The fourth electron miniband of a nonpolar GaN/AlGaN superlattice with six layers in 9.1 nm

At zero in-plane momentum, an electron's envelope u(z) has H = −(d/dz) p (d/dz) + V, with p = (38.1/m) meV nm² for a relative mass m. These model layers repeat without end:

layer | material | d (nm) | V (meV) | m
1 | Al0.5Ga0.5N | 0.8 | 850 | 0.26
2 | GaN | 1.5 | 0 | 0.2
3 | Al0.5Ga0.5N | 0.8 | 850 | 0.26
4 | GaN | 2.5 | 0 | 0.2
5 | Al0.25Ga0.75N | 1 | 400 | 0.23
6 | GaN | 2.5 | 0 | 0.2

Enclose miniband 4 for all Bloch vectors, in meV.

All bounds are rounded outwards (lower ones down, upper ones up). Widths, gaps and percentages come from the printed bounds.

A free (Neumann) cut lets u jump, so it can only lower the levels. A hard (Dirichlet) one forces u = 0, and can only raise them. Neither leaves any dependence on the Bloch vector. Cutting all six interfaces leaves boxes with levels V + p(jπ/d)², from j = 0 if free and j = 1 if hard. Here p ≈ 146.54, 190.5, 146.54, 190.5, 165.7, 190.5 and pπ²/d² ≈ 2260, 835.6, 2260, 300.8, 1635, 300.8. Rounded outwards, the free levels start 0, 0, 0, 300, 300 and the hard ones 301, 301, 836, 1204, 1204.

Cutting through the middles of layers 1, 3 and 5 leaves three wells.

between layers | lowest free levels ≥ | lowest hard levels ≤
1 and 3 | 215.6, 843.0 | 356.5, 1445.4
3 and 5 | 99.5, 404.1, 922.2 | 164.5, 660.7, 1490.9
5 and 1 | 99.5, 404.1, 922.2 | 164.5, 660.7, 1490.9

Sorted, these put miniband 4 in [404.1, 660.7] and miniband 5 above 404.1, which doesn't separate them.

Each level is certified by a count. A layer's solution with end values u and w gives ⟨H − E⟩ = a(u² + w²) − 2buw, where q = √(|E − V|/p), a = pq cot qd and b = pq/sin qd (hyperbolic if E < V). Adding these forms gives an exact Schur complement, a cyclic matrix in which neighbouring interfaces couple by −b (the last by +b if u is antiperiodic). So the levels below E number Σ ⌊qd/π⌋, over layers with E > V, plus that matrix's negative pivots (Wittrick–Williams).

By Floquet theory the bottom of miniband 4 is the fourth antiperiodic level. At E = 433.7, with p and q unrounded in the later columns:

layer | E − V | q | qd | a | b
1 | −416.3 | 1.6855 | 1.348 | 282.702 | 137.538
2 | 433.7 | 1.5089 | 2.263 | −238.435 | 373.458
3 | −416.3 | 1.6855 | 1.348 | 282.702 | 137.538
4 | 433.7 | 1.5089 | 3.772 | 393.778 | −487.525
5 | 33.7 | 0.4510 | 0.451 | 154.263 | 171.405
6 | 433.7 | 1.5089 | 3.772 | 393.778 | −487.525

From the interface before layer 1, the diagonal is 676.480, 44.267, 44.267, 676.480, 548.041, 548.041 and the corner entry −487.525. These rounded entries have pivots 676, 16.3, −8510, 679, 198, 0.16, of the same signs as the exact ones, so the count is 2 + 1 = 3 and the bottom is above 433.7.

The top of miniband 4 is the fourth periodic level. At E = 457.8:

layer | E − V | q | qd | a | b
1 | −392.2 | 1.6360 | 1.309 | 277.48 | 139.72
2 | 457.8 | 1.5502 | 2.325 | −277.62 | 405.32
3 | −392.2 | 1.6360 | 1.309 | 277.48 | 139.72
4 | 457.8 | 1.5502 | 3.876 | 327.39 | −440.90
5 | 57.8 | 0.5907 | 0.591 | 145.92 | 175.69
6 | 457.8 | 1.5502 | 3.876 | 327.39 | −440.90

From the interface before layer 1, the diagonal is 604.87, −0.14, −0.14, 604.87, 473.31, 473.31 and the corner entry 440.90. These rounded entries have pivots 605, −32.4, 5068, 601, 150, −0.13, of the same signs as the exact ones, so the count is 2 + 2 = 4 and the top is below 457.8.

Bisecting on the same count gives the levels for each choice of cut:

cut at | bottom ≥ | top ≤ | excess over the last row's width | time
every interface | 300 | 1204 | 3660% | –
every barrier | 404.1 | 660.7 | 967% | 0.6 s
middle of layer 1 only | 420.9 | 462.0 | 71% | 92 ms on average
middle of layer 2 only | 278 | 583 | 1169% | –
middle of layer 3 only | 420.9 | 462.0 | 71% | –
middle of layer 4 only | 283 | 569 | 1090% | –
middle of layer 5 only | 433 | 583 | 524% | –
middle of layer 6 only | 283 | 569 | 1090% | –
no cut | 433.73 | 457.77 | – | 88 ms

The free cut in layer 1 loses about 13 at the bottom. Adding γu² just after it and subtracting γu² just before it changes nothing in the uncut crystal, but makes the bound 430.92 at γ = −110, 433.73 at γ = −210 and 406.23 at γ = −420 meV nm. These γ are chosen from the uncut crystal's edge state, as about half, once and twice its p(du/dz)/u ≈ −212 there.

With no cut, the bottom is also at most 433.74 and the top at least 457.76, so the width lies in [24.02, 24.04]. Miniband 3 ends in [278.89, 278.90], so the gap below lies in [154.83, 154.85]. Miniband 5 starts in [582.84, 582.85], so the gap above lies in [125.07, 125.09].